Josephson array at offset charge 1/2 on the square bilayer: moment bootstrap

On the infinite square bilayer (one layer directly above the other), each site has a phase θ and an integer charge n = −i∂/∂θ. A site has 4 in-plane bonds and 1 interlayer bond. With ν = n − 1/2 and θ_ij = θ_i − θ_j,
H = ½ Σ ν_i² − 0.05 Σ_in-plane cos θ_ij − 0.0125 Σ_interlayer cos θ_ij.
Bound the ground-state energy per site, e.

Bounds and proved ranges are rounded outwards (lower ends down, upper ends up). Gaps come from the rounded bounds.

A first lower bound is an uncertainty relation. Let C + iS = 0.05 Σ_in-plane exp i(θ − θ_j) + 0.0125 exp i(θ − θ_interlayer) around a site, so that C² + S² ≤ 289/6400. For A = ν − i(0.9)S, A†A ≥ 0 reads ν² ≥ 0.9C − 0.81S². A site's energy is at least ½ν² − ½C ≥ 0.405C² − 0.05C − 23409/1280000, so e ≥ −0.020. Using instead ν² ≥ 1/4 and C ≤ 0.2125 gives 0.01875.

Trial states give the upper bounds 0.0955 from a mean-field product with ⟨n⟩ = 0.50 and |⟨exp iθ⟩| = 0.55; 0.0943 from a product of clusters of 4 sites.

The bootstrap works with the moments of a large periodic lattice's ground state, which stays a ground state when averaged over the space group, complex conjugation, the global phase and (θ, ν) → (−θ, −ν). Let 1 be a neighbour of site 0 across an in-plane bond and 2 be a neighbour across an interlayer bond, with a prime for another such neighbour, and average over the choices. Products are Weyl-ordered. Then
e = ½⟨ν²⟩ − 0.1⟨cos(θ₀ − θ₁)⟩ − 0.00625⟨cos(θ₀ − θ₂)⟩.
Minimizing this under constraints that the ground state obeys gives a lower bound. For any operators O, the matrix ⟨O†O′⟩ is positive (positivity), and ⟨[H, O]⟩ = 0 (stationarity). As no O can lower the energy, the matrix G(O, O′) = ½⟨O†[H, O′] + O′†[H, O]⟩ is positive too (stability). For example,
⟨[H, ν₀ exp i(θ₀ − θ₁)]⟩ = −0.025 − 0.075⟨cos(θ₁ − θ₁′)⟩ − 0.00625⟨cos(θ₁ − θ₂)⟩ − ⟨ν₀ν₁ cos(θ₀ − θ₁)⟩ + ⟨ν₀² cos(θ₀ − θ₁)⟩ + 0.025⟨cos(2θ₀ − 2θ₁)⟩ + 0.075⟨cos(2θ₀ − θ₁ − θ₁′)⟩ + 0.00625⟨cos(2θ₀ − θ₁ − θ₂)⟩ = 0
⟨[H, ν₀ exp i(θ₀ − θ₂)]⟩ = −0.00625 − 0.1⟨cos(θ₁ − θ₂)⟩ − ⟨ν₀ν₂ cos(θ₀ − θ₂)⟩ + ⟨ν₀² cos(θ₀ − θ₂)⟩ + 0.00625⟨cos(2θ₀ − 2θ₂)⟩ + 0.1⟨cos(2θ₀ − θ₁ − θ₂)⟩ = 0
G(ν, ν) = 0.1⟨cos(θ₀ − θ₁)⟩ + 0.00625⟨cos(θ₀ − θ₂)⟩
G(exp(iθ), exp(iθ)) = 1/2
G(ν exp(iθ), ν exp(iθ)) = 1/8 + (3/2)⟨ν²⟩ + 0.1⟨cos(θ₀ − θ₁)⟩ + 0.00625⟨cos(θ₀ − θ₂)⟩
G(exp(iθ), ν exp(iθ)) = 1/4 + ⟨ν²⟩

The first rung is positivity for the operators 1, ν₀, and ν_j and exp ±iθ_0j for the 5 neighbours j of site 0. Later rungs add stationarity and stability, which grow with the moments in use, and these groups of operators (not counting any that the first rung has):
phases (18 operators): exp iθ within two steps
far (52 operators): ν and exp iθ_ij on bonds with an end within one step
two-step (44 operators): exp iθ_ik for two-step paths ijk that contain site 0
doubles (70 operators): exp 2iθ_ij on bonds at site 0, and exp ±i(θ_ji + θ_jk) for paths ijk that contain site 0
kicks (32 operators): exp iθ_i times 1, ν_i, ν_j or exp iθ_ij on the same bonds
currents (20 operators): ν_i exp ±iθ_ij there
integers: ⟨O†N(N − 1)O′⟩ is positive for phase factors O, as N = n₀ or n₀ + n_j is a whole number
Each dual certificate is checked in interval arithmetic. Its residual is controlled by a priori bounds from ⟨ν²⟩ ≤ 0.47, which holds because e is at most the energy of n = 0.

Each row keeps the earlier constraints. Where there was a choice, the first column shows the gap that each candidate would leave, and the best was taken. Gaps to 0.0943 are relative to the best trial state's gain over the state n = 0, which is 1/8 − 0.0943 = 0.0307.
gap if added | added | moments | largest matrix | e ≥ | gap | seconds (other candidates excluded)
– | first rung | 16 | 17 | −0.0129 | 349% | 0.02
phases 349%, far 346%, two-step 329%, doubles 331%, kicks 319%, currents 319%, integers 113%, stationarity 349%, stability 349% | integers | 85 | 17 | 0.0597 | 113% | 0.03
phases 113%, far 106%, two-step 96%, doubles 87%, kicks 43%, currents 48%, stationarity 113%, stability 113% | kicks | 105 | 32 | 0.0811 | 43% | 0.06
phases 33%, far 43%, two-step 43%, doubles 43%, currents 38%, stationarity 42%, stability 43% | phases | 128 | 44 | 0.0842 | 33% | 0.08
far 33%, two-step 33%, doubles 33%, currents 26%, stationarity 33%, stability 33% | currents | 131 | 44 | 0.0862 | 26% | 0.1
far 26%, two-step 26%, doubles 26%, stationarity 26%, stability 26% | two-step | 382 | 81 | 0.0863 | 26% | 0.4
far 26%, doubles 25%, stationarity 26%, stability 26% | doubles | 651 | 151 | 0.0865 | 25% | 1
far 25%, stationarity 25%, stability 25% | far | 888 | 203 | 0.0866 | 25% | 4
stationarity 24%, stability 24% | stationarity | 888 | 203 | 0.0869 | 24% | 3
– | stability | 1209 | 203 | 0.0870 | 24% | 9
The last rung has 85 stationarity equations. Its gap is 316% without integers, 27% without currents, 25% without two-step, 25% without far and still 24% without any one of doubles, stationarity, stability, kicks or phases.

Some optimal moments of the first and last rungs follow. They are uncertified, and quantities at an optimum use their unrounded values. Extremizing a moment on the last rung, with the energy held below the best trial state's, proves a range for it. A dash marks a first-rung moment that isn't in e, or a range that wasn't calculated.
moment | first rung | last rung | proved range
⟨ν²⟩ | 0.023 | 0.255 | 0.251 to 0.276
⟨cos(θ₀ − θ₁)⟩ | 0.23 | 0.39 | 0.29 to 0.42
⟨cos(θ₀ − θ₂)⟩ | 0.22 | 0.33 | −0.42 to 0.47
⟨ν₀ν₁⟩ | – | −0.044 | –
⟨cos(2θ₀ − 2θ₁)⟩ | – | −0.007 | –
At the last optimum, G(exp(iθ), ν exp(iθ))² ≤ G(exp(iθ), exp(iθ)) G(ν exp(iθ), ν exp(iθ)) reads 0.505² ≤ 0.500 × 0.549. In all, 0.0870 ≤ e ≤ 0.0943.

With integers, kicks, phases, currents and two-step added, at other Josephson couplings:
factor | e ≥ | trial state's e | ⟨ν²⟩
1/4 | 0.1158 | 0.1180 | 0.2499 to 0.2569
1/2 | 0.1064 | 0.1105 | 0.249 to 0.267
2 | 0.041 | 0.058 | 0.24 to 0.36
4 | −0.065 | −0.034 | 0.25 to 0.50